Building a superpotential for a Cornell potential with a Gaussian contact term for bottomonium, one function at a time

In the continuum in three dimensions, H = −0.2∇² + V(r), in GeV and GeV⁻¹, for two quarks of mass 5, with V(r) = −0.5/r + 0.18r + 0.2e^(−r²). Bound the lowest level E with ℓ = 2 and with ℓ = 4 by factorizing H. Errors are relative to the kinetic energy.

Bounds are rounded outwards (lower ones down, upper ones up). Errors come from the printed numbers, unless stated otherwise.

For ℓ = 2 and any φ(r), let A = d/dr − 3/r + φ. On reduced radial functions H = 0.2A†A + L, where L = V + 0.2(φ′ + 6φ/r − φ²), so E ≥ inf L (Barta), as A†A ≥ 0. If the solution of Au = 0 has a finite norm and energy, it gives the upper bound ⟨L⟩. Maximizing inf L is a convex problem. Of 32 candidate terms, each step adds the one that does best and can be rounded and proved in interval arithmetic, with near ties going to the shorter formula. A few of the others, picked by rank, are compared with it, using unrounded and uncertified optima. The tables give each step's bounds, L at a few radii, and the time to round and prove the lower bound. Errors are measured from the middle of the node count's interval.

1. Alone, √(0.5 + r) leaves an error of 5.4%. Using a constant instead would make it 3.5 times as large, and using 1/(10 + r) instead would make it 4.7 times as large. With φ = 0.74√(0.5 + r), L = −0.5/r − 0.05476 + 0.07048r + 0.888√(0.5 + r)/r + 0.074/√(0.5 + r) + 0.2e^(−r²) ≥ 0.579, tightest at r ≈ 2.5. Here u = r³ exp(−37(0.5 + r)^(3/2)/75).
2. Adding r e^(−0.25r²) removes 76% of the error. That gain would be 89% as large with r/√(0.25 + r²), 45% with a constant and under 1% with 1/r. With φ = 0.77√(0.5 + r) − 0.144r e^(−0.25r²), L = −0.5/r − 0.05929 + 0.06142r + 0.924√(0.5 + r)/r + 0.077/√(0.5 + r) + 0.044352r√(0.5 + r)e^(−0.25r²) − 0.2016e^(−0.25r²) + 0.0144r²e^(−0.25r²) − 0.0041472r²e^(−0.5r²) + 0.2e^(−r²) ≥ 0.5925, tightest at r ≈ 1.9 and 3.5. Here u = r³ exp(−77(0.5 + r)^(3/2)/150 − 0.288e^(−0.25r²)).
3. Adding r e^(−2r) removes 52% of the error. That gain would be 97% as large with r/(0.25 + r²), 55% with a constant and under 1% with 1/r. With φ = 0.76√(0.5 + r) − 0.11r e^(−0.25r²) − 0.77r e^(−2r), φ′ = 0.38/√(0.5 + r) + 0.055(r² − 2)e^(−0.25r²) + 0.77(2r − 1)e^(−2r) and L ≥ 0.5947, tightest at r ≈ 1.8 and 3.2.
4. Adding r/(4 + r²) removes 65% of the error. That gain would be 98% as large with r/√(0.25 + r²). The term r e^(−0.25r²) drops out. With φ = 0.856√(0.5 + r) − 0.99r e^(−2r) − 0.885r/(4 + r²), φ′ = 0.428/√(0.5 + r) + 0.99(2r − 1)e^(−2r) + 0.885(2 + r)(r − 2)/(4 + r²)² and L ≥ 0.59602, tightest at r ≈ 0.55, 2.0 and 3.8.
5. Adding r/(0.25 + r²) removes 67% of the error. That gain would be 90% as large with 1/(2 + r). With φ = 0.864√(0.5 + r) − 2.3r e^(−2r) − 1.385r/(4 + r²) + 0.3336r/(0.25 + r²), φ′ = 0.432/√(0.5 + r) + 2.3(2r − 1)e^(−2r) + 1.385(2 + r)(r − 2)/(4 + r²)² − 1.3344(1 + 2r)(2r − 1)/(1 + 4r²)² and L ≥ 0.59649, tightest at r ≈ 1.8 and 3.2.

A validated node count gives 0.596718074 < E < 0.596718076, with a kinetic energy near 0.331.
step | lower | error | upper | error | L(0.9) | L(1.8) | L(2.6) | L(3.4) | L(5) | time
1 | 0.579 | 5.4% | 0.5978 | 0.33% | 0.772 | 0.599 | 0.580 | 0.591 | 0.646 | 20 ms
2 | 0.5925 | 1.3% | 0.59686 | 0.043% | 0.6905 | 0.5929 | 0.5951 | 0.5926 | 0.6153 | 30 ms
3 | 0.5947 | 0.61% | 0.596773 | 0.017% | 0.6087 | 0.5948 | 0.5957 | 0.5952 | 0.6259 | 80 ms
4 | 0.59602 | 0.21% | 0.5967204 | 0.00070% | 0.60483 | 0.59635 | 0.59648 | 0.59614 | 0.59815 | 0.1 s
5 | 0.59649 | 0.069% | 0.59671887 | 0.00024% | 0.59760 | 0.59650 | 0.59664 | 0.59653 | 0.59935 | 0.1 s

Refitting without one term multiplies the final unrounded error by ∞ (√(0.5 + r)), 7.7 (r e^(−2r)), 17 (r/(4 + r²)) and 3.2 (r/(0.25 + r²)). At step 5 the dual optimum (uncertified), the lowest-energy distribution that these terms can't rule out, puts probabilities 0.031, 0.400 and 0.569 at r ≈ 1.05, 1.84 and 3.26. Its ⟨r⟩ ≈ 2.62 and ⟨V⟩ ≈ 0.266 compare with the true 2.62 and 0.266.

For ℓ = 4, L = V + 0.2(φ′ + 10φ/r − φ²).

1. Alone, √(1 + r) leaves an error of 4.6%. Using a constant instead would make it 2.7 times as large, and using 1/(10 + r) instead would make it 3.8 times as large. With φ = 0.66√(1 + r), L = −0.5/r − 0.08712 + 0.09288r + 1.32√(1 + r)/r + 0.066/√(1 + r) + 0.2e^(−r²) ≥ 0.925, tightest at r ≈ 3.7. Here u = r⁵ exp(−0.44(1 + r)^(3/2)).
2. Adding r/√(100 + r²) removes 97% of the error. That gain would be 97% as large with r/(4 + r²). With φ = 0.333√(1 + r) + 1.983r/√(100 + r²), L = −0.5/r − 0.0221778 + 0.1578222r + 0.666√(1 + r)/r + 0.0333/√(1 + r) − 0.2641356r√(1 + r)/√(100 + r²) + 4.3626/√(100 + r²) − 0.7864578r²/(100 + r²) − 0.3966r²/(100 + r²)^(3/2) + 0.2e^(−r²) ≥ 0.94324, tightest at r ≈ 2.9 and 4.8. Here u = r⁵ exp(−0.222(1 + r)^(3/2) − 1.983√(100 + r²)).
3. Adding e^(−0.1r) removes 48% of the error. That gain would be 96% as large with a constant. With φ = 0.7√(1 + r) + 0.584r/√(100 + r²) − 0.4498e^(−0.1r), φ′ = 0.35/√(1 + r) + 58.4/(100 + r²)^(3/2) + 0.04498e^(−0.1r) and L ≥ 0.9435, tightest at r ≈ 3.0 and 4.6.

A validated node count gives 0.94378628 < E < 0.94378629, with a kinetic energy near 0.408.
step | lower | error | upper | error | L(2) | L(2.8) | L(3.7) | L(4.7) | L(6) | time
1 | 0.925 | 4.6% | 0.9454 | 0.40% | 1.034 | 0.947 | 0.925 | 0.941 | 0.994 | 10 ms
2 | 0.94324 | 0.13% | 0.9437928 | 0.0016% | 0.94945 | 0.94330 | 0.94348 | 0.94326 | 0.94505 | 50 ms
3 | 0.9435 | 0.070% | 0.9437890 | 0.00067% | 0.94734 | 0.94352 | 0.94356 | 0.94351 | 0.94435 | 60 ms

At step 2 the dual optimum (uncertified), the lowest-energy distribution that these terms can't rule out, puts probabilities 0.55 and 0.45 at r ≈ 2.9 and 4.8. Its ⟨r⟩ ≈ 3.76 and ⟨V⟩ ≈ 0.534 compare with the true 3.76 and 0.536.

These factorizations alone put the excitation energy between 0.34678 and 0.34730.